Bose–Hubbard model on the diamond lattice at filling 1/4

Each site of the infinite diamond lattice holds any number of bosons, n = b†b. A site has 4 neighbours.
H = −Σ_⟨ij⟩ K_ij + Σ u_i, with K_ij = b_i†b_j + h.c. and u = 4n(n − 1).
Bound e, the lowest energy per site at mean density ⟨n⟩ = 1/4.

Bounds and percentage ranges are rounded outwards (lower ends down, upper ends up). Gaps and other percentages come from the printed numbers.

Anderson's bound writes H as a sum of overlapping cluster Hamiltonians h, each at least its lowest level. A chemical potential handles the density: replacing u by v = u + 4n shifts e by 1. Each h conserves N = Σ n, so small N can be diagonalized (levels at or near the minimum are rounded down, to certified floors). For the tail of large N, h is bounded by a sum of one-site floors, since ±K_ij ≤ n_i + n_j.
A bond has h = −K₁₂ + ¼(v₁ + v₂). On |1, 1⟩, |2, 0⟩ (symmetrized) it is [2, −2; −2, 4]. For N = 0…2 the lowest levels are 0, −0.0001, 0.764. For whole n the floor is n² − n ≥ 0 on each end, so h ≥ 0 for all N. So e ≥ −1 + 2 × (−0.0001) ≥ −1.001.

For the star of bonds around a site, let h be 0.5u + 1.7n at the centre, plus the mean of 0.5u + 1.4n − 2K over its 4 neighbours. For N = 0…5 the lowest levels are 0, −0.1815, −0.1815, −0.024, 0.304, 0.87. For whole n the floor is 2n² − 2.3n ≥ 0.85n − 1.15 on the centre and 0.5n² − 0.65n ≥ 0.85n − 1 on each of 4 tips, so h ≥ 0.85N − 5.15, which is at least −0.05 from N = 6 on. The stars add up to H with u replaced by u + 3.1n, so e ≥ −0.775 − 0.1815 ≥ −0.957.

Trial states bound e from above. The best Gutzwiller product of one-site states that was found has probabilities P(0), P(1), … ≈ 0.759, 0.233, 0.008, <0.001, … with |⟨b⟩| = 0.48. From its unrounded amplitudes, on-site energy 0.068 and hopping −0.937 give e ≤ −0.869. Products of clusters of 2 sites, holding 1/4 of the bonds, give −0.872. Those of 4 sites, holding 3/8 of the bonds, give −0.874.

In the table, a cluster's bonds first have equal weights within a class, each with its share of its ends. Then each u, n and bond gets its own weight. The chemical potential is optimized for every entry. Sectors up to the listed N are certified one by one, on symmetric states, which hold the lowest level by Perron–Frobenius. A double star is a bond and every bond that touches it. Gaps from the reweighted bounds to −0.874 are relative to T = 0.937, the size of the hopping energy in the cluster product.
clusters | sites | N ≤ | states in the largest sector | e ≥ (equal) | e ≥ (reweighted) | gap | seconds
bonds | 2 | 24 | 13 | −1.001 | −1.001 | 14% | 0.07
stars | 5 | 6 | 27 | −0.961 | −0.957 | 8.9% | 0.07
hexagons | 6 | 7 | 76 | −0.948 | −0.948 | 7.9% | 0.06
double stars | 8 | 10 | 943 | −0.943 | −0.936 | 6.6% | 0.6

Once averaged over the lattice's symmetries, a state has the same ⟨n⟩, ⟨u⟩ and ⟨K⟩ throughout each class, and reweighting exploits that. The optimum of the equally weighted double stars has these uncertified averages:
part | averages | its best share of the class's u or K
α: 2 sites of degree 4 | ⟨n⟩ = 0.25, ⟨u⟩ = 0.028 | 0.68
β: 6 sites of degree 1 | ⟨n⟩ = 0.25, ⟨u⟩ = 0.020 | 0.32
1 bond α–α | ⟨K⟩ = 0.44 | 0.32
6 bonds α–β | ⟨K⟩ = 0.49 | 0.68
After reweighting, ⟨u⟩ = 0.032 on sites and ⟨K⟩ = 0.48 on bonds. Leaving the weights of n, of u or of the bonds unoptimized gives −0.939, −0.937 or −0.943. With all weights free, also making equivalent sites agree on every P(n) up to n = 4 adds nothing visible. At the reweighted optimum (−0.936) the 8-site cluster has N = 2, and P(n) ≈ 0.754, 0.242, 0.004, <0.001, … on a site of degree 4, against 0.758, 0.234, 0.008, <0.001, … in the cluster product. Thus −0.936 ≤ e ≤ −0.874, and the Gutzwiller bound is too high by 0.53% to 7.2% of T.

With the hopping scaled by s, using reweighted double stars:
s | e ≥ | Gutzwiller e ≤ | its largest |⟨b⟩|
1/4 | −0.225 | −0.198 | 0.46
1/2 | −0.458 | −0.412 | 0.47
3/4 | −0.695 | −0.637 | 0.48
5/4 | −1.179 | −1.105 | 0.49
3/2 | −1.423 | −1.344 | 0.49
2 | −1.915 | −1.828 | 0.49
As e is concave in s, the true hopping energy at s = 1 is at least (−1.915 + 0.874)/1 = −1.041 and at most (−0.874 + 0.225)/0.75 < −0.865.